How much frustration a ferromagnet on a modulated body-centred cubic lattice survives, J = (−0.5, J₂, −1, −0.25)

Spins 1/2 sit on an infinite body-centred cubic lattice with a periodic pattern of couplings. Its 3D cell has six sites (A1 to A3, B1 to B3), and B1(0,1,0) is B1 shifted by (0,1,0) cells. Each cell's 24 bonds form four symmetry classes:
class 1, J₁ = −0.5: A1–B1(0,1,0), A1–B2, A2–B2(−1,−1,0), A2–B3, A3–B1, A3–B3(1,0,1) (making chains)
class 2, J₂ > 0: A1–B3, A1–B3(0,0,1), A2–B1, A2–B1(0,0,−1), A3–B2, A3–B2(0,0,1) (making chains)
class 3, J₃ = −1: A1–B1(−1,0,0), A1–B2(−1,−1,0), A2–B2(0,−1,0), A2–B3(1,0,0), A3–B1(0,1,0), A3–B3(1,1,1) (making chains)
class 4, J₄ = −0.25: A1–B1, A1–B2(−1,0,0), A2–B2, A2–B3(0,−1,0), A3–B1(1,1,0), A3–B3(0,0,1) (making chains)
H = Σ J Sᵢ·Sⱼ counts each bond once, with ħ = 1. Bound J₂*, the largest J₂ at which the fully polarized state is a ground state.

Bounds are rounded outwards (lower ones down, upper ones up). Gaps come from the printed bounds.

Let p₁, p₂, p₃, p₄ average the singlet projector Π = 1/4 − S·S by class. A cell's energy exceeds the polarized state's by 3p₁ − 6J₂p₂ + 6p₃ + 1.5 p₄. Three spins obey aΠ₁₂ + bΠ₂₃ ≥ Π₁₃/(1/a + 1/b) for a, b > 0, like conductances in series. The path A1–B2–A2(0,1,0)–B3 spans a class-2 bond. Sharing each ferromagnetic coupling among that path's symmetry copies gives 1/2 to its one class-1 bond, 1 to its one class-3 bond and 1/4 to its one class-4 bond. So J₂* ≥ 1/(2 + 1 + 4) = 1/7.

To test magnons of long wavelength, tilt the spins by small angles proportional to u = 0, −2, 2, 1, −1, −3 on A1, A2, A3, B1, B2, B3, growing by 0, 0 and 6 per cell along the axes. A bond's Π is then proportional to (Δu)², and by class Σ(Δu)² is 6 × 1² = 6, 6 × 3² = 54, 6 × 1² = 6 and 6 × 1² = 6. So J₂* ≤ (0.5 × 6 + 6 + 0.25 × 6)/54 = 7/36 < 0.195.

A search for compact bound states of two, three or four magnons found none that beats one magnon.

Spread the coefficients of 3p₁ − 6J₂p₂ + 6p₃ + 1.5 p₄ over a cluster to make an operator W, perhaps with added terms whose weights cancel over equivalent places. If W ≥ 0, then summing its symmetry copies shows that no state lies below the polarized one, so J₂* ≥ J₂. Here is one of 12 clusters tried with tuned weights, the best trade-off of bound and simplicity in its size range:
I, a square with two of its 20 neighbours: A1, B2, A3, B1(0,1,0), A1(1,1,0), B1(1,1,0)
The table has the best J₂ at which a search by Newton's method certified each, to 0.001, with the number of free weights in brackets.
cluster | sites | equal weights | tuned weights | added pair terms | added four-site terms | gap relative to 0.195 | seconds
I | 6 | 0.185 | 0.194 (4) | none free | 0.194 (6) | 0.51% | 0.1

At J₂ = 0.19, number the sites of I from 1 to 6 and share out these weights evenly:
Π, class 1, total 3: 1.5 over 1–2; 1.5 over 1–4
Π, class 2, total −1.14: −1.14 over 2–3
Π, class 3, total 6: 2 over 2–5; 2.7 over 3–4; 1.3 over 4–5
Π, class 4, total 1.5: 0.7 over 3–6; 0.8 over 5–6
Interval Cholesky factorization proves W ≥ 0.021 outside the polarized multiplet, where it vanishes, so J₂* ≥ 0.19. The table's 0.194 comes from a separate certificate at that J₂, with the weights tuned to seven decimals.

The best lower bound is the table's entry for I with tuned weights, whose certificate isn't printed. So 0.194 ≤ J₂* ≤ 0.195. The two sides are only 0.001 apart.